Casimir bounds for Fe₅ as an open chain of 5

All 5 sites are Fe³⁺ (s = 5/2). H = Σ J Sᵢ·Sⱼ over 4 bonds (model values, cm⁻¹):
J = 10 on 1–2, 2–3, 3–4, 4–5
Bound E₀, the lowest of its 7776 energies, by splitting H into solvable pieces.

Bounds are rounded outwards (lower ones down, upper ones up). Gaps, the slack and its shares come from the printed numbers.

If H is a sum of pieces, E₀ is at least the sum of their lowest eigenvalues. S(A) sums the spins on the sites A, so S(A)² = Σ s(s+1) + 2Σ Sᵢ·Sⱼ. Two such spins of sizes a and b, coupled to c (written a ⊗ b → c), have S(A)·S(B) = [c(c+1) − a(a+1) − b(b+1)]/2. Images are under (1 5)(2 4).

Minimizing each bond, E₀ ≥ −4×10×(5/2)×(5/2 + 1) = −350. That would need S₂·S(1,3) = −2×8.75 = −17.5, below its minimum −15.

A star is a site with some of its neighbours. A linear program shares the couplings among stars:
  10 S₂·S(1,3) ≥ −10×(5/2)×(5 + 1) = −150; likewise S₄·S(3,5)
So E₀ ≥ −2×150 = −300.

Any state's mean energy bounds E₀ from above. A collinear state with 2, 4 down satisfies every bond and gives −4×62.5 = −250. In a coupled state Sᵢ acts as gᵢS(A) (projection theorem), with g = 1 at first. Joining A to B adds the energy K times the product S(A)·S(B), where K = Σ J gᵢgⱼ over the bonds between them:
  Align S(1,3) to 5: g = 1/2.
  S(1,3) with S₂, 5 ⊗ 5/2 → 5/2: product (8.75 − 30 − 8.75)/2 = −15, K = 2×10×(1/2) = 10, energy −150; g scales by (30 − 15)/8.75 = 12/7 and −5/7.
  S(1,2,3) with S₅, 5/2 ⊗ 5/2 → 5: product (30 − 8.75 − 8.75)/2 = 6.25, K = 0, energy 0; g scales by 1/2 and 1/2.
  S(1,2,3,5) with S₄, 5 ⊗ 5/2 → 5/2: product (8.75 − 30 − 8.75)/2 = −15, K = 10×(3/7) + 10×(1/2) = 65/7, energy −975/7.
So E₀ ≤ −150 − 975/7 = −2025/7, with S = 5/2.

method | certified E₀ | relative gap to −294.86
4 bonds | ≥ −350.00 | 19%
+ 3 stars | ≥ −300.00 | 1.7%
+ mixtures of S(A)², S(B)², S(A)·S(B) (<0.1 s) | ≥ −300.00 | 1.7%
SDP, ⟨O†O⟩ ≥ 0 for O linear in the spins (6 moments, <0.1 s) | ≥ −350.01 | 19%
SDP, O quadratic (37 moments, <0.1 s) | ≥ −295.30 | 0.15%
collinear | ≤ −250.00 | 15%
coupled | ≤ −289.28 | 1.9%
diagonalization (blocks ≤ 120, <0.1 s) | −294.87 to −294.86 | 0

Uncertified ⟨Sᵢ·Sⱼ⟩, averaged over images, in the ground state (coupled state in brackets): −7.68 (−7.50) on 1–2, −7.07 (−6.96) on 2–3. The last split's slack, −294.86 + 300 = 5.14, divides among its pieces by how far their means in that state (from unrounded correlations) exceed their minima:
piece | mean | minimum | share with images
10 S₂·S(1,3) | −147.43 | −150 | 100%

Diagonalization finds S = 5/2 for the ground state. It puts other total spins, led by 3/2, above −280.01, so at least 14.85 cm⁻¹ higher.